A sum of squares for the Ising model in a tilted field on an open chain of five sites

Each site has a spin ½ with Pauli matrices X, Y, Z, and a string is a product of these. Enclose the lowest eigenvalue E₀ of
  (a) H = Z₁Z₂ + Z₂Z₃ + Z₃Z₄ + Z₄Z₅ − X₁ − X₂ − X₃ − X₄ − X₅ − 2Z₁ − 2Z₂ − 2Z₃ − 2Z₄ − 2Z₅
  (b) H = 2Z₁Z₂ + 2Z₂Z₃ + 2Z₃Z₄ + 2Z₄Z₅ − X₁ − X₂ − X₃ − X₄ − X₅ − 2Z₁ − 2Z₂ − Z₃ − 2Z₄ − 2Z₅

Bounds are rounded outwards (lower ones down, upper ones up). Unless stated otherwise, percentages come from the rounded numbers as printed.

(a) Giving each term its own lowest eigenvalue, E₀ ≥ −19. The aim is to write the energy as a constant plus squares A†A, whose means cannot be negative. H is unchanged by the site permutation (1 5)(2 4). Average the ground state over the group that this generates, and write ≃ between operators that then have equal means. Then H ≃ 2Z₁Z₂ + 2Z₂Z₃ − 2X₁ − 2X₂ − X₃ − 4Z₁ − 4Z₂ − 2Z₃. In A†A, two strings with real coefficients leave a cross term only if they commute, and a relative factor i reverses that. Take
  A₁ = 2 + 10Z₄Z₅ + X₅ − 9Z₄ − 2Z₅ + iY₄ − 5iZ₄Y₅
    A₁†A₁ = 216 + 86Z₄Z₅ − 96X₅ − 76Z₄ − 188Z₅ + 20X₄Z₅ + 2Z₄X₅ − 18X₄ ≃ 216 + 86Z₁Z₂ − 96X₁ − 76Z₂ − 188Z₁ + 20Z₁X₂ + 2X₁Z₂ − 18X₂
  A₂ = 1 + 2X₄ − Z₂ − 6Z₃ + 4iY₃
    A₂†A₂ = 58 + 4X₄ − 2Z₂ − 12Z₃ − 4Z₂X₄ − 24Z₃X₄ + 12Z₂Z₃ − 48X₃ ≃ 58 + 4X₂ − 2Z₂ − 12Z₃ − 4Z₂X₄ − 24X₂Z₃ + 12Z₂Z₃ − 48X₃
  A₃ = 8 + 3Z₃Z₄ − 5X₄ − 3Z₃ − 6Z₄ + iY₄Z₅
    A₃†A₃ = 144 + 84Z₃Z₄ − 80X₄ − 84Z₃ − 114Z₄ + 6Z₃X₄Z₅ + 30Z₃X₄ + 10Z₄Z₅ − 12X₄Z₅ ≃ 144 + 84Z₂Z₃ − 80X₂ − 84Z₃ − 114Z₂ + 6Z₁X₂Z₃ + 30X₂Z₃ + 10Z₁Z₂ − 12Z₁X₂
Let W = A₁†A₁ + A₂†A₂ + A₃†A₃, and compare it with the energy term by term:
operator | coefficient in W | in 48H
Z₁Z₂ | 86 + 10 = 96 | 96
Z₂Z₃ | 12 + 84 = 96 | 96
X₁ | −96 | −96
X₂ | −18 + 4 − 80 = −94 | −96
X₃ | −48 | −48
Z₁ | −188 | −192
Z₂ | −76 − 2 − 114 = −192 | −192
Z₃ | −12 − 84 = −96 | −96
Z₁X₂ | 20 − 12 = 8 | 0
X₁Z₂ | 2 | 0
Z₂X₄ | −4 | 0
X₂Z₃ | −24 + 30 = 6 | 0
Z₁X₂Z₃ | 6 | 0
1 | 216 + 58 + 144 = 418 | 0
So 48H ≃ W − 418 − 2X₂ − 4Z₁ − 8Z₁X₂ − 2X₁Z₂ + 4Z₂X₄ − 6X₂Z₃ − 6Z₁X₂Z₃. As ⟨W⟩ ≥ 0 and no string's mean exceeds 1 in size, E₀ ≥ (−418 − 2 − 4 − 8 − 2 − 4 − 6 − 6)/48 = −75/8 = −9.375.

For an upper bound, take these blocks side by side (unnormalized, with Z = 1 on ↑):
  6|↑↑↑⟩ + 3|↑↑↓⟩ + 5|↑↓↑⟩ + |↑↓↓⟩ + 2|↓↑↑⟩ + |↓↑↓⟩ + |↓↓↑⟩ on sites 1, 2 and 3, with ⟨X₁⟩ = 40/77, ⟨Z₁⟩ = 65/77, ⟨X₂⟩ = 10/11, ⟨Z₂⟩ = 23/77, ⟨X₃⟩ = 50/77, ⟨Z₃⟩ = 5/7, ⟨Z₁Z₂⟩ = 15/77, ⟨Z₂Z₃⟩ = 5/77
  6|↑↑⟩ + 2|↑↓⟩ + 4|↓↑⟩ + |↓↓⟩ on sites 4 and 5, with ⟨X₄⟩ = 52/57, ⟨Z₄⟩ = 23/57, ⟨X₅⟩ = 32/57, ⟨Z₅⟩ = 47/57, ⟨Z₄Z₅⟩ = 17/57
A term's mean is the product of its parts' means in the blocks. This gives ⟨H⟩ = 15/77 + 5/77 + (5/7)·(23/57) + 17/57 − 40/77 − 10/11 − 50/77 − 52/57 − 32/57 − 2·(65/77) − 2·(23/77) − 2·(5/7) − 2·(23/57) − 2·(47/57) ≤ −8.8758.

Hence −9.375 ≤ E₀ ≤ −8.8758, a gap of 5.6% of the trial energy's depth below the spectrum's mean (at 0). Numerically (uncertified) E₀ ≈ −8.9792, so the lower bound has 79% of the slack. Of the unrounded lower bound's slack in the ground state, in shares rounded to add up, the squares in turn hold 4%, 16%, 6%, and the leftover terms 74%.

(b) Term by term, E₀ ≥ −22. Average as before. Then H ≃ 4Z₁Z₂ + 4Z₂Z₃ − 2X₁ − 2X₂ − X₃ − 4Z₁ − 4Z₂ − Z₃. Take
  A₁ = 6 + Z₁Z₂ + 5Z₂Z₃ − 3X₂ − 2Z₂ − iZ₂Y₃
    A₁†A₁ = 76 + 12Z₁Z₂ + 60Z₂Z₃ − 36X₂ − 24Z₂ + 10Z₁Z₃ − 4Z₁ − 20Z₃ − 10X₃ + 6Y₂Y₃
  A₂ = 9 + 3Z₄Z₅ − 6X₅ − 4Z₄ − 8Z₅ + 3iZ₄Y₅
    A₂†A₂ = 215 + 154Z₄Z₅ − 90X₅ − 120Z₄ − 168Z₅ ≃ 215 + 154Z₁Z₂ − 90X₁ − 120Z₂ − 168Z₁
  A₃ = 4 + 3Z₂Z₃ − 2X₃ + 3iZ₃Y₄ − 2iY₄Z₅ − Z₁Z₃
    A₃†A₃ = 43 + 24Z₂Z₃ − 16X₃ − 8Z₁Z₃ − 6Z₁Z₂ − 12Y₃Y₄ − 12Z₃Z₅ ≃ 43 + 24Z₂Z₃ − 16X₃ − 20Z₁Z₃ − 6Z₁Z₂ − 12Y₂Y₃
Let W = 10A₁†A₁ + 4A₂†A₂ + 5A₃†A₃:
operator | in W | in 180H
Z₁Z₂ | 10·12 + 4·154 + 5·(−6) = 706 | 720
Z₂Z₃ | 10·60 + 5·24 = 720 | 720
X₁ | 4·(−90) = −360 | −360
X₂ | 10·(−36) = −360 | −360
X₃ | 10·(−10) + 5·(−16) = −180 | −180
Z₁ | 10·(−4) + 4·(−168) = −712 | −720
Z₂ | 10·(−24) + 4·(−120) = −720 | −720
Z₃ | 10·(−20) = −200 | −180
Z₁Z₃ | 10·10 + 5·(−20) = 0 | 0
Y₂Y₃ | 10·6 + 5·(−12) = 0 | 0
1 | 10·76 + 4·215 + 5·43 = 1835 | 0
So 180H ≃ W − 1835 + 14Z₁Z₂ − 8Z₁ + 20Z₃. Thus E₀ ≥ (−1835 − 14 − 8 − 20)/180 = −1877/180 ≥ −10.4278.

For an upper bound, take these blocks side by side:
  2|↑↑⟩ + 7|↑↓⟩ + |↓↑⟩ + |↓↓⟩ on sites 1 and 2, with ⟨X₁⟩ = 18/55, ⟨Z₁⟩ = 51/55, ⟨X₂⟩ = 6/11, ⟨Z₂⟩ = ⟨Z₁Z₂⟩ = −9/11
  7|↑⟩ + |↓⟩ on site 3, with ⟨X₃⟩ = 7/25, ⟨Z₃⟩ = 24/25
  2|↑↑⟩ + |↑↓⟩ + 7|↓↑⟩ + |↓↓⟩ on sites 4 and 5, with ⟨X₄⟩ = 6/11, ⟨Z₄⟩ = ⟨Z₄Z₅⟩ = −9/11, ⟨X₅⟩ = 18/55, ⟨Z₅⟩ = 51/55
This gives ⟨H⟩ = 2·(−9/11) + 2·(−9/11)·(24/25) + 2·(24/25)·(−9/11) + 2·(−9/11) − 18/55 − 6/11 − 7/25 − 6/11 − 18/55 − 2·(51/55) − 2·(−9/11) − 24/25 − 2·(−9/11) − 2·(51/55) = −541/55 ≤ −9.8363.

Hence −10.4278 ≤ E₀ ≤ −9.8363, a gap of 6.0% of the trial energy's depth below the spectrum's mean (at 0). Numerically E₀ ≈ −9.9201, so the lower bound has 86% of the slack. The squares hold 21%, 12%, 23%, and the leftover terms 44%.